Ground-state bootstrap of coupled anharmonic modes

On the whole of ℝ³, with ħ = 1, H = ½(p_x² + p_y² + p_z²) + V and
  V = −x² + x⁴ − 0.5y² + 0.5y⁴ − 0.5z² + 0.25z⁴ + 2x²z² + 0.5xy²z − 0.1xyz + xz².
Bound the ground energy E₀ on both sides.

Bounds, including derived ones, are rounded outwards (lower ones down, upper ones up). Widths and growth factors come from the printed numbers.

The partial derivatives of V are
  V_x = 4x³ + 4xz² + 0.5y²z − 0.1yz + z² − 2x
  V_y = xyz + 2y³ − 0.1xz − y
  V_z = 4x²z + 0.5xy² + z³ − 0.1xy + 2xz − z
Stationarity, ⟨[H, O]⟩ = 0, gives
  O = xp_x: ⟨p_x²⟩ = 4⟨x⁴⟩ + 4⟨x²z²⟩ + 0.5⟨xy²z⟩ − 0.1⟨xyz⟩ + ⟨xz²⟩ − 2⟨x²⟩
  O = yp_y: ⟨p_y²⟩ = ⟨xy²z⟩ + 2⟨y⁴⟩ − 0.1⟨xyz⟩ − ⟨y²⟩
  O = zp_z: ⟨p_z²⟩ = 4⟨x²z²⟩ + 0.5⟨xy²z⟩ + ⟨z⁴⟩ − 0.1⟨xyz⟩ + 2⟨xz²⟩ − ⟨z²⟩
  O = p_x: 4⟨x³⟩ + 4⟨xz²⟩ + 0.5⟨y²z⟩ − 0.1⟨yz⟩ + ⟨z²⟩ − 2⟨x⟩ = 0
  O = p_y: ⟨xyz⟩ + 2⟨y³⟩ − 0.1⟨xz⟩ − ⟨y⟩ = 0
So E₀ = ⟨ε⟩, with ε = 3x⁴ + 6x²z² + 1.5xy²z + 1.5y⁴ + 0.75z⁴ − 0.25xyz + 2.5xz² − 2x² − y² − z².

Every state has ⟨O†O⟩ ≥ 0, and the ground state also has ⟨O†[H, O]⟩ ≥ 0, as O cannot lower its energy. For O = ∂_x + W, with a polynomial W, these are ⟨P⟩ ≥ 0 and ⟨N⟩ ≥ 0, where
  P = xV_x + W² − W_x, N = ½V_xx − 2WV_x + 0.5|∇W|², and likewise in the other variables.

From below:
  O = ∂_x + 0.4 + 1.1x + 0.2z − 0.4x² − 0.2z²: P₁ = 4.16x⁴ + 4.16x²z² + 0.5xy²z + 0.04z⁴ − 0.88x³ − 0.16x²z − 0.1xyz + 0.56xz² − 0.08z³ − 1.11x² + 0.44xz − 0.12z² + 1.68x + 0.16z − 0.94
  O = ∂_y + 0.7y − 0.2xz: P₂ = 0.04x²z² + xy²z + 2y⁴ − 0.38xyz − 0.51y² − 0.7
  O = ∂_z + 0.1x + 0.8z + 0.2x² + 1.1xz − 0.1y² + 0.1z²: P₃ = 0.04x⁴ + 0.44x³z − 0.04x²y² + 5.25x²z² + 0.28xy²z + 0.22xz³ + 0.01y⁴ − 0.02y²z² + 1.01z⁴ + 0.04x³ + 0.54x²z − 0.02xy² − 0.1xyz + 3.78xz² − 0.16y²z + 0.16z³ + 0.01x² + 0.16xz − 0.36z² − 1.1x − 0.2z − 0.8
  ε − 0.5P₁ − 0.5P₂ − 0.5P₃ = 0.9x⁴ − 0.22x³z + 0.02x²y² + 1.275x²z² + 0.61xy²z − 0.11xz³ + 0.495y⁴ + 0.01y²z² + 0.225z⁴ + 0.42x³ − 0.19x²z + 0.01xy² + 0.04xyz + 0.33xz² + 0.08y²z − 0.04z³ − 1.45x² − 0.3xz − 0.745y² − 0.76z² − 0.29x + 0.02z + 1.22
This equals 0.2 + vᵀGv, where the positive pivots of G's Gaussian elimination show that it is a sum of squares:
  v = (z², y², xz, xy, x², z, x, 1), G = [0.225, 0.005, −0.055, 0, 0.43, −0.02, 0.085, −0.4; 0.005, 0.495, 0.305, 0, 0, 0.04, 0.005, −0.3725; −0.055, 0.305, 0.415, 0, −0.11, 0.08, −0.048, −0.13; 0, 0, 0, 0.02, 0, 0.02, 0, 0; 0.43, 0, −0.11, 0, 0.9, −0.047, 0.21, −0.77; −0.02, 0.04, 0.08, 0.02, −0.047, 0.04, −0.02, 0.01; 0.085, 0.005, −0.048, 0, 0.21, −0.02, 0.09, −0.145; −0.4, −0.3725, −0.13, 0, −0.77, 0.01, −0.145, 1.02], pivots ≈ 0.23, 0.49, 0.21, 0.020, 0.078, 0.0022, 0.024, 0.022
Hence E₀ ≥ 0.2.

From above:
  O = ∂_x + 3.1x: N₄ = −24.8x⁴ − 24.8x²z² − 3.1xy²z + 0.62xyz − 6.2xz² + 18.4x² + 2z² + 3.805
  O = ∂_y + 2.3y: N₅ = −4.6xy²z − 9.2y⁴ + 0.46xyz + 0.5xz + 7.6y² + 2.145
  O = ∂_z + 2.1z: N₆ = −16.8x²z² − 2.1xy²z − 4.2z⁴ + 0.42xyz − 8.4xz² + 2x² + 5.7z² + x + 1.705
  −ε − 0.14N₄ − 0.19N₅ − 0.19N₆ + 0.08V_x − 0.01V_z = 0.472x⁴ + 0.664x²z² + 0.207xy²z + 0.248y⁴ + 0.048z⁴ + 0.32x³ − 0.04x²z − 0.005xy² − 0.004xyz + 0.284xz² + 0.04y²z − 0.01z³ − 0.956x² + 0.001xy − 0.115xz − 0.444y² − 0.008yz − 0.283z² − 0.35x + 0.01z − 1.2642
This is −2.05 plus a sum of squares, whose exact Gram matrix has size 9.
Hence E₀ ≤ 2.05.

Give weight 1 to x, y and z and weight 2 to each momentum. Both conditions, for all O up to a total weight, and stationarity, for products of two such O, form a semidefinite program in the moments. Its least and greatest ⟨H⟩ bound E₀, and its duals are checked exactly. The width between the bounds is relative to the zero-point energy, E₀ − min V ≈ 1.87.

constraints | free moments | lower | upper | width | seconds
⟨V⟩ with position moments only | 34 | −0.7792 | none | — | 0.02
weight 2, without ⟨O†[H, O]⟩ ≥ 0 | 28 | 0.31 | none | — | 0.04
weight 2 (13 operators) | 46 | 0.31 | 1.96 | 0.88 | 0.09
weight 3 (32 operators) | 134 | 1.073 | 1.28 | 0.11 | 2
weight 4 (71 operators) | 263 | 1.09111 | 1.0970 | 0.0031 | 26

Trial states give E₀ ≤ 1.128 (Hartree product) and E₀ ≤ 1.09130 (24 oscillator states a variable). The bootstrap's upper bound passes the first at weight 4.

With constraints left out at weight 3, each bound's distance from the opposite end of the best interval, [1.09111, 1.09130], grows by the factor in brackets:

restriction | lower | upper
no O above weight 2 mixes variables | 0.87 (×12) | 1.52 (×2.3)
no O above weight 2 mixes three variables | 1.071 (×1.1) | 1.28 (×1.0)
⟨O†O⟩ only to weight 2 | 0.31 (×43) | 1.95 (×4.5)
no O of weight 3 acts on y | 0.77 (×18) | 1.51 (×2.2)
no O of weight 3 acts on z | 0.72 (×20) | 1.61 (×2.7)

The same constraints bound other means. The further columns are uncertified.

mean of | certified at weight 3 | a loose optimum at weight 2, without ⟨O†[H, O]⟩ ≥ 0 | Hartree product state
x | [−0.21, −0.08] | −0.12 | −0.16
y | [−0.09, 0.07] | −0.0032 | −0.00042
z | [−0.06, 0.16] | 0.048 | 0.032
x² | [0.292, 0.354] | 0.44 | 0.31
y² | [0.412, 0.503] | 0.76 | 0.45
z² | [0.44, 0.60] | 0.78 | 0.47
xy | [−0.05, 0.06] | 0.0039 | 0 within 10⁻⁴
yz | [−0.08, 0.07] | −0.012 | 0 within 10⁻⁴
xz | [−0.072, 0.013] | −0.095 | −0.0051

The covariance of x and y is in [−0.07, 0.08], which leaves its sign open. The variance of x is at least 0.247, so the dipole sum rule makes its polarizability at least 4 × 0.247² ≥ 0.244. The harmonic approximation min V + ½Σω, with min V ≈ −0.779 and ω ≈ 1.47, 1.67, 2.58, gives 2.081, which is provably too high.